A quantum dot of twelve unit cubes in four layers

Layer 1:
· · · ·
· · · ·
· A · ·
· · · ·

Layer 2:
· · · B
· · · C
D E F G
H · · ·

Layer 3:
· · · ·
· · · ·
I J K ·
· · · ·

Layer 4:
· · · ·
· · · ·
· L · ·
· · · ·

Layers are stacked along z, with x to the right and y up the page. Bound the lowest eigenvalue λ of the continuum −∇² in the union of A to L, with ψ = 0 on its surface. How much does λ rise when one cube is removed?

Bounds, including those on each rise, are rounded outwards (lower ones down, upper ones up). Gaps and rises come from the printed bounds.

Enlarging the dot lowers λ, so the enclosing 4×4×4 box gives λ ≥ π²(1/16 + 1/16 + 1/16) ≥ 1.850. The ball of the same volume 12, with a radius just under 1.4203, lies lower too (Faber–Krahn), so λ ≥ π²/1.4203² ≥ 4.892. Along a wall-to-wall chord of length ℓ, the kinetic energy is at least π²/ℓ² per unit probability. Summed over the axis-parallel chords through a point, 1/ℓ² is 1/16 + 1/4 + 1/4 = 9/16 in D; 1/16 + 1/16 + 1 = 9/8 in E; 1/16 + 1/9 + 1 = 169/144 in G and J; 1/16 + 1/4 + 1 = 21/16 in F; 1/9 + 1/4 + 1 = 49/36 in I and K; 1/16 + 1 + 1 = 33/16 in A and L; and no less in B, C and H. So λ ≥ 9π²/16 ≥ 5.551.

A plane section, which costs at least its own lowest level (certified separately), can replace two of the chords. Each cube then pays for its section and for the chord normal to it.

normal | sections and their lower bounds | a cheapest cube | λ ≥
x | DHI 9.58; AEJL 10.48; BCG 10.96; FK 12.33 | D: 9.58 + π²/16 | 10.19
y | ADEFGIJKL 2.97; B, C, H 19.73 | G: 2.97 + π²/9 | 4.06
z | BCDEFGH 9.07; IJK 10.96; A, L 19.73 | E: 9.07 + π²/16 | 9.68

The inscribed 3×1×2 box DEFIJK gives λ ≤ 49π²/36 ≤ 13.44. A better trial state mixes the normalized ground states of four boxes, each extended by zero: u₁ on DEFIJK (3×1×2, level 13.44), u₂ on AEJL (1×1×4, level 20.36), u₃ on DEFG (4×1×1, level 20.36) and u₄ on DH (1×2×1, level 22.21). Where they overlap, (∫uᵢuⱼ, ∫∇uᵢ·∇uⱼ) is (0.607, 7.05) for u₁u₂; (0.534, 6.93) for u₁u₃; (0.129, 0.779) for u₁u₄; (0.335, 3.74) for u₂u₃; (0.144, 1.87) for u₃u₄. These are rounded to the safe side, and ψ = 20u₁ + 3u₂ + u₃ + 2u₄ has ∫ψ² ≥ 521.106 and ∫|∇ψ|² ≤ 6883.88, so λ ≤ 13.22.

Hersch's method gives each shared face its own number p, and adds p∫ψ² over that face to the energy on one side and −p∫ψ² on the other, which changes nothing in total. Each cube then separates into intervals with these Robin coefficients at their ends (∞ at walls), and λ is at least the lowest cube's level. The table gives each interval's two coefficients and its ground state, with rounded constants and coordinates measured within the cube, and adds up the exact levels, each rounded down.

cube | x ends: ground state | y | z | level ≥
A | (∞, ∞): sin(πx) | (∞, ∞): sin(πy) | (∞, −2.7): sinh(2.67z) | 9.86 + 9.86 − 7.16 = 12.56
B | (∞, ∞): sin(πx) | (−2.7, ∞): sinh(2.67(1−y)) | (∞, ∞): sin(πz) | 9.86 − 7.16 + 9.86 = 12.56
C | (∞, ∞): sin(πx) | (−2.7, 2.7): exp(−2.7y) | (∞, ∞): sin(πz) | 9.86 − 7.29 + 9.86 = 12.43
D | (∞, 0.1): sin(1.63x) | (2.7, ∞): sin(2.41(1−y)) | (∞, 0.7): sin(1.92z) | 2.66 + 5.81 + 3.68 = 12.15
E | (−0.1, 0.9): cos(0.746x + 0.13) | (∞, ∞): sin(πy) | (2.7, 0.2): sin(1.28z + 0.44) | 0.55 + 9.86 + 1.64 = 12.05
F | (−0.9, 1.9): sinh(0.733(1−x) + 0.41) | (∞, ∞): sin(πy) | (∞, 0.2): sin(1.69z) | −0.54 + 9.86 + 2.85 = 12.17
G | (−1.9, ∞): sinh(1.80(1−x)) | (∞, 2.7): sin(2.41y) | (∞, ∞): sin(πz) | −3.24 + 5.81 + 9.86 = 12.43
H | (∞, ∞): sin(πx) | (∞, −2.7): sinh(2.67y) | (∞, ∞): sin(πz) | 9.86 − 7.16 + 9.86 = 12.56
I | (∞, −0.5): sin(1.17x) | (∞, ∞): sin(πy) | (−0.7, ∞): sin(0.921(1−z)) | 1.35 + 9.86 + 0.84 = 12.05
J | (0.5, 0.9): cos(1.11x − 0.42) | (∞, ∞): sin(πy) | (−0.2, 2.7): sin(1.02(1−z) + 0.36) | 1.22 + 9.86 + 1.03 = 12.11
K | (−0.9, ∞): sin(0.542(1−x)) | (∞, ∞): sin(πy) | (−0.2, ∞): sin(1.43(1−z)) | 0.29 + 9.86 + 2.05 = 12.20
L | (∞, ∞): sin(πx) | (∞, ∞): sin(πy) | (−2.7, ∞): sinh(2.67(1−z)) | 9.86 + 9.86 − 7.16 = 12.56

Hence λ ≥ 12.05, set by E and I, which beats the planes' 10.19. Subdividing tightens this. Each row below uses the optimal p on its grid for the lower bound, and Rayleigh–Ritz with piecewise triquadratic functions for the upper one. Graded parts grow as 1:3:5 from both ends.

parts per side | numbers p | functions | lower | upper | gap/upper | time
1 | 13 | 27 | 12.14 | 12.89 | 5.8% | 10 ms
2 equal | 196 | 447 | 12.29 | 12.75 | 3.6% | 40 ms
4 equal | 1936 | 4767 | 12.46 | 12.66 | 1.6% | 0.4 s
4 graded | 1936 | 4767 | 12.51 | 12.65 | 1.1% | 0.4 s
6 graded | 6948 | 17567 | 12.568 | 12.631 | 0.50% | 2.0 s

Removing a cube can only raise λ. The same method encloses the new level, here for seven of the cubes, favouring the well-occupied ones, beside the (uncertified) probability that each held before. Rises are measured from [12.568, 12.631].

removed | probability | lower | upper | rise
D, which cuts off H | 14% | 13.79 | 13.92 | 9.1% to 11%
E, which cuts off A | 31% | 16.82 | 17.19 | 33% to 37%
G, which cuts off BC | 0.2% | 12.55 | 12.69 | at most 0.98%
H | 0.8% | 12.80 | 12.88 | 1.3% to 2.5%
I | 9.5% | 13.74 | 13.88 | 8.7% to 11%
J, which cuts off L | 28% | 15.96 | 16.37 | 26% to 31%
K | 7.1% | 13.31 | 13.52 | 5.3% to 7.6%